Free energy of the spin-½ XY ferromagnet in a field on the bilayer Lieb lattice at T = 4

The infinite bilayer Lieb lattice has sites A to F in each cell (x,y). The bonds are A–B, A–C, A–C(−1,0), A–E, A–E(0,−1), B–D, B–D(−1,0), B–F, B–F(0,−1), C–D, E–F and their translates, where a bare letter means cell 0. Each site has Pauli matrices X, Y, Z, and H is the sum of −XᵢXⱼ − YᵢYⱼ over bonds and −Zᵢ over sites. Bound f = −T ln tr e^(−H/T) per site.

Bounds are rounded outwards (lower ones down, upper ones up). Gaps and their scale Δ come from the printed numbers, and Δ is rounded up.

Cover the lattice with copies of a tile of N sites. The product of their Gibbs states gives Nf ≤ −T ln tr e^(−H_tile/T) + ⟨cut bonds⟩ (Gibbs–Bogoliubov). For a lower bound, put bonds related by H's symmetries in one class, and divide each coupling in the tile by the share of its class that the tiles keep. H is then the mean of that tiling's symmetric images, and as f is concave in H, Nf is at least the scaled tile's free energy.

The tile 1 = A, 2 = B, 3 = C, 4 = D, 5 = E, 6 = F has these levels, with Sᶻ = ΣZᵢ/2.
Sᶻ = 0: −9.069, −2 − 2√2, −4.301, −2√3 (×2), −3.354, −2 (×2), 2 − 2√2, −0.122, 0.122, −2 + 2√2, 2 (×2), 3.354, 2√3 (×2), 4.301, 2 + 2√2, 9.069
Sᶻ = ±1: the characteristic polynomial has the factor E⁴ − 72E² + 640, and the levels are −7.849, −2√6, −3.223, −2√2 (×2), 0 (×5), 2√2 (×2), 3.223, 2√6, 7.849
Sᶻ = ±2: on ↑↑↑↑↑↓, ↑↑↑↑↓↑, ↑↑↑↓↑↑, ↑↑↓↑↑↑, ↑↓↑↑↑↑, ↓↑↑↑↑↑, [0, −2, 0, 0, −2, 0; −2, 0, 0, 0, 0, −2; 0, 0, 0, −2, −2, 0; 0, 0, −2, 0, 0, −2; −2, 0, −2, 0, 0, −2; 0, −2, 0, −2, −2, 0] gives −2 − 2√2, −2, 2 − 2√2, −2 + 2√2, 2, 2 + 2√2
Sᶻ = ±3: 0
These are without the field, which adds −2 Sᶻ.
With them unrounded, the trace is e^(2.46) + e^(2.27) + e^(2.21) + e^(1.72) + 2e^(3/2) + … ≈ 116.19, and the cut bonds average zero, so f ≤ −3.1701. Scaling 1–3, 2–4, 1–5, 2–6 by 2 makes the trace e^(3.68) + e^(3.57) + e^(2.91) + e^(2.68) + e^(2.34) + … ≈ 224.57, so f ≥ −3.6095.

These are the bounds from the most compact tiles found, with times that leave out that search.
N | bonds kept | f ≥ | f ≤ | time
6 | 7 of 11 | −3.6095 | −3.1701 | 0.03 s
12 | 16 of 22 | −3.4938 | −3.2080 | 2 s

Now order the sites by y, then x, then letter. Give each a shield, a few earlier sites, and let h be its bonds to earlier sites plus its field. By strong subadditivity, f is at least the mean over sites of ⟨h⟩ − T[S(site and shield) − S(shield)]. Each term alone is at least −T ln λmax(R), where R is e^(−h/T) traced over the site.
A has the earlier neighbours C(−1,0), E(0,−1), and R has eigenvalues 2.063, 2.305, 2.348, 2.589. Its shield then grows by D(−1,0), F(0,−1).
B has the earlier neighbours A, D(−1,0), F(0,−1), and R has eigenvalues 2.181 (×2), 2.202 (×2), 2.433, 2.499, 3.003, 3.026. Its shield then grows by F(1,−1).
C has the earlier neighbour A, and R has eigenvalues 2.181, 2.202. Its shield then grows by E(1,−1), B, F(1,−1).
D has the earlier neighbours C, B, and R has eigenvalues 2.063, 2.305, 2.348, 2.589. Its shield then grows by F(1,−1), E(1,−1).
E has the earlier neighbour A, and R has eigenvalues 2.181, 2.202. Its shield then grows by B, E(−1,0), F(−1,0).
F has the earlier neighbours E, B, and R has eigenvalues 2.063, 2.305, 2.348, 2.589. Its shield then grows by F(−1,0), E(−1,0).
So −(2/3) ln(2.589 × 3.026 × 2.202 × 2.589 × 2.202 × 2.589) gives f ≥ −3.70. The Markov entropy decomposition instead minimizes that mean over density matrices that agree wherever their images under H's symmetries overlap, with shields grown to k sites. Its gap to the best tiling's f ≤ −3.2080 is given relative to Δ = 0.567, the most that the best lower bound lets f lie below −T ln 2.
k | unknown averages | f ≥ | gap/Δ | time
1 | 34 | −3.4954 | 51% | 0.4 s
2 | 40 | −3.3741 | 29% | 0.3 s
3 | 139 | −3.3531 | 26% | 0.7 s
4 | 496 | −3.3395 | 23% | 2 s

These are some uncertified averages in the density matrices that attain those bounds, with a dash where none of them holds the sites.
average | k = 1 | k = 2 | k = 4
⟨XX⟩ on A, B | 0.325 | 0.318 | 0.265
⟨XX⟩ on A, C | 0.315 | 0.272 | 0.245
⟨XX⟩ on C, D | 0.315 | 0.269 | 0.250
⟨Z⟩ on A | 0.171 | 0.180 | 0.184
⟨Z⟩ on C | 0.195 | 0.206 | 0.207
⟨XX⟩ on C(−1,0), E(0,−1) | 0.547 | 0.215 | 0.091
⟨XX⟩ on A, D(−1,0) | 0.547 | 0.240 | 0.120
⟨XX⟩ on A, E(1,−1) | – | 0.508 | 0.122

With translations as the only lattice symmetry, k = 3 gives −3.3838. For comparison, the high-temperature series −T ln 2 − (7/3)T⁻¹ + (8/3)T⁻³ is no bound. It is set beside the bounds on f here.
T | k = 3 ≥ | tiles ≤ | series
16 | −11.237 | −11.204 | −11.236
8 | −5.837 | −5.771 | −5.832
4 | −3.354 | −3.208 | −3.314
2 | −2.474 | −2.158 | −2.220
1 | −2.352 | −1.845 | −0.360